Anticommuting sets for a cluster–Ising model on an infinite chain of corner-sharing squares

Each site has a spin ½ with Pauli matrices X, Y, Z, and a string is a product of these. H is the sum of h over all shifts of the site numbers by multiples of 3. Enclose the ground-state energy per cell, e₀, for
  (a) h = −4Z₂Z₃X₄Z₅Z₆ − Z₁X₂Z₄ − Z₁X₃Z₄ − 3X₁X₂ − X₁X₃ − X₂X₄ − 3X₃X₄
  (b) h = −2Z₂Z₃X₄Z₅Z₆ − 2Z₁X₂Z₄ − 2Z₁X₃Z₄ − 3Z₁Z₂ − 3Z₁Z₃ − 3Z₂Z₄ − 3Z₃Z₄
  (c) h = −Z₂Z₃X₄Z₅Z₆ − Z₁X₂Z₄ − 2Z₁X₃Z₄ − 4Y₁Y₂ − 2Y₁Y₃ − 4Y₂Y₄ − 4Y₃Y₄

Bounds are rounded outwards (lower ones down, upper ones up). Percentages come from the rounded numbers as printed.

(a) Giving each term its own lowest eigenvalue, e₀ ≥ −14. After averaging the state over shifts, a string and its shifts have the same mean. These terms anticommute:
  Z₂Z₃X₄Z₅Z₆ with X₁X₂, X₁X₃, X₂X₄, X₃X₄, X₄X₅, X₄X₆, X₅X₇, X₆X₇
  Z₁X₂Z₄ with X₁X₂, X₁X₃, X₂X₄, X₃X₄, X₄X₅, X₄X₆
  Z₁X₃Z₄ with X₁X₂, X₁X₃, X₂X₄, X₃X₄, X₄X₅, X₄X₆
  X₂X₄ with Z₄X₅Z₇, Z₄X₆Z₇
  X₃X₄ with Z₄X₅Z₇, Z₄X₆Z₇
A sum Σ aP of mutually anticommuting strings squares to Σ a², so it is at least −√(Σ a²). Splitting the terms into such groups,
  −3X₁X₂ − Z₁X₂Z₄ ≥ −√(9 + 1) = −√10
  −X₂X₄ − Z₁X₃Z₄ ≥ −√(1 + 1) = −√2
  −3X₃X₄ − 4Z₂Z₃X₄Z₅Z₆ ≥ −√(9 + 16) = −5
  −X₁X₃ ≥ −1
and e₀ ≥ −6 − √2 − √10 ≥ −10.5765.

Putting a = ⟨P⟩ gives Σ⟨P⟩² ≤ 1 on any such set. These inequalities can be added with weights, even where the sets overlap. The weighted sets
  3 × {Z₁X₂Z₄, X₁X₃}
  1 × {Z₁X₂Z₄, X₂X₄}
  4 × {Z₁X₃Z₄, X₁X₂}
  5 × {Z₂Z₃X₄Z₅Z₆, X₁X₂}
  2 × {Z₂Z₃X₄Z₅Z₆, X₂X₄}
  9 × {Z₂Z₃X₄Z₅Z₆, X₃X₄}
add up to 16⟨Z₂Z₃X₄Z₅Z₆⟩² + 4⟨Z₁X₂Z₄⟩² + 4⟨Z₁X₃Z₄⟩² + 9⟨X₁X₂⟩² + 3⟨X₁X₃⟩² + 3⟨X₂X₄⟩² + 9⟨X₃X₄⟩² ≤ 24. By Cauchy–Schwarz, with each squared coupling divided by its coefficient in that sum,
  ⟨h⟩² ≤ 24·(16/16 + 1/4 + 1/4 + 9/9 + 1/3 + 1/3 + 9/9) = 100,
so e₀ ≥ −10.

For an upper bound, take the uniform mixture with X₁X₂ = X₁X₃ = X₃X₄ = 1, repeated every three sites. Only products of the fixed strings have nonzero means, so ⟨Z₂Z₃X₄Z₅Z₆⟩ = ⟨Z₁X₂Z₄⟩ = ⟨Z₁X₃Z₄⟩ = 0, ⟨X₂X₄⟩ = 1. This gives ⟨h⟩ = −3 − 1 − 1 − 3 = −8.

Hence −10 ≤ e₀ ≤ −8, a gap of 25% of the trial energy's depth below the spectrum's mean (at 0). A ring of 12 sites gives −8.790 (uncertified).

(b) Term by term, e₀ ≥ −18. These terms anticommute:
  Z₂Z₃X₄Z₅Z₆ with Z₂Z₄, Z₃Z₄, Z₄Z₅, Z₄Z₆
  Z₁X₂Z₄ with Z₁Z₂, Z₂Z₄
  Z₁X₃Z₄ with Z₁Z₃, Z₃Z₄
Grouping the terms,
  −3Z₁Z₃ − 2Z₁X₃Z₄ ≥ −√(9 + 4) = −√13
  −2Z₁X₂Z₄ − 3Z₂Z₄ ≥ −√(4 + 9) = −√13
  −3Z₃Z₄ − 2Z₂Z₃X₄Z₅Z₆ ≥ −√(9 + 4) = −√13
  −3Z₁Z₂ ≥ −3
and e₀ ≥ −3 − 3√13 ≥ −13.8167.

The weighted sets
  3 × {Z₁X₂Z₄, Z₁Z₂}
  1 × {Z₁X₂Z₄, Z₂Z₄}
  3 × {Z₁X₃Z₄, Z₁Z₃}
  1 × {Z₁X₃Z₄, Z₃Z₄}
  2 × {Z₂Z₃X₄Z₅Z₆, Z₂Z₄}
  2 × {Z₂Z₃X₄Z₅Z₆, Z₃Z₄}
add up to 4⟨Z₂Z₃X₄Z₅Z₆⟩² + 4⟨Z₁X₂Z₄⟩² + 4⟨Z₁X₃Z₄⟩² + 3⟨Z₁Z₂⟩² + 3⟨Z₁Z₃⟩² + 3⟨Z₂Z₄⟩² + 3⟨Z₃Z₄⟩² ≤ 12. By Cauchy–Schwarz,
  ⟨h⟩² ≤ 12·(4/4 + 4/4 + 4/4 + 9/3 + 9/3 + 9/3 + 9/3) = 180,
so e₀ ≥ −6√5 ≥ −13.4165.

For an upper bound, start from the uniform mixture with Z₁Z₂ = Z₁Z₃ = Z₂Z₄ = 1, repeated every three sites. With c = cos θ and s = sin θ, U = exp(iθG/2) has U†PU = cP + i·sPG if P anticommutes with G. Apply U, with all its repeats, in turn for
  G = Y₃Z₄, c₁ = 24/25, s₁ = −7/25
  G = Y₂Z₄, c₂ = 24/25, s₂ = −7/25
  G = Z₃Y₄Z₅Z₆, c₃ = 40/41, s₃ = −9/41
Only products of the fixed strings have nonzero means in the starting state, so ⟨Z₂Z₃X₄Z₅Z₆⟩ = −c₂s₃ = 216/1025, ⟨Z₁X₂Z₄⟩ = −s₂c₃ = 56/205, ⟨Z₁X₃Z₄⟩ = −s₁ = 7/25, ⟨Z₁Z₂⟩ = ⟨Z₂Z₄⟩ = c₂c₃ = 192/205, ⟨Z₁Z₃⟩ = ⟨Z₃Z₄⟩ = c₁c₃ = 192/205. This gives ⟨h⟩ = −2·(216/1025) − 2·(56/205) − 2·(7/25) − 3·(192/205) − 3·(192/205) − 3·(192/205) − 3·(192/205) ≤ −12.7668.

Hence −13.4165 ≤ e₀ ≤ −12.7668, a gap of 5.1% of the trial energy's depth below the spectrum's mean (at 0). A ring of 12 sites gives −12.829.

(c) Term by term, e₀ ≥ −18. These terms anticommute:
  Z₂Z₃X₄Z₅Z₆ with Y₁Y₂, Y₁Y₃, Y₅Y₇, Y₆Y₇
  Z₁X₂Z₄ with Y₁Y₃, Y₃Y₄, Y₄Y₅, Y₄Y₆
  Z₁X₃Z₄ with Y₁Y₂, Y₂Y₄, Y₄Y₅, Y₄Y₆
  Y₂Y₄ with Z₄X₅Z₇, Z₄X₆Z₇
  Y₃Y₄ with Z₄X₅Z₇, Z₄X₆Z₇
Grouping the terms,
  −4Y₁Y₂ − 2Z₁X₃Z₄ ≥ −√(16 + 4) = −2√5
  −Z₁X₂Z₄ − 4Y₃Y₄ ≥ −√(1 + 16) = −√17
  −Z₂Z₃X₄Z₅Z₆ − 4Y₅Y₇ ≥ −√(1 + 16) = −√17
  −2Y₁Y₃ ≥ −2
and e₀ ≥ −2 − 2√5 − 2√17 ≥ −14.7184.

The weighted sets
  1 × {Z₁X₃Z₄, Y₁Y₂}
  2 × {Z₁X₃Z₄, Y₂Y₄}
  2 × {Z₁X₂Z₄, Y₃Y₄}
  1 × {Z₂Z₃X₄Z₅Z₆, Y₁Y₂}
  1 × {Z₂Z₃X₄Z₅Z₆, Y₁Y₃}
add up to 2⟨Z₂Z₃X₄Z₅Z₆⟩² + 2⟨Z₁X₂Z₄⟩² + 3⟨Z₁X₃Z₄⟩² + 2⟨Y₁Y₂⟩² + ⟨Y₁Y₃⟩² + 2⟨Y₂Y₄⟩² + 2⟨Y₃Y₄⟩² ≤ 7. By Cauchy–Schwarz,
  ⟨h⟩² ≤ 7·(1/2 + 1/2 + 4/3 + 16/2 + 4 + 16/2 + 16/2) = 637/3,
so e₀ ≥ −7√39/3 ≥ −14.5717.

For an upper bound, take the uniform mixture with Y₁Y₂ = Y₁Y₃ = Y₂Y₄ = 1, repeated every three sites. Then ⟨Z₂Z₃X₄Z₅Z₆⟩ = ⟨Z₁X₂Z₄⟩ = ⟨Z₁X₃Z₄⟩ = 0, ⟨Y₃Y₄⟩ = 1. This gives ⟨h⟩ = −4 − 2 − 4 − 4 = −14.

Hence −14.5717 ≤ e₀ ≤ −14, a gap of 4.1% of the trial energy's depth below the spectrum's mean (at 0). A ring of 12 sites gives −14.152.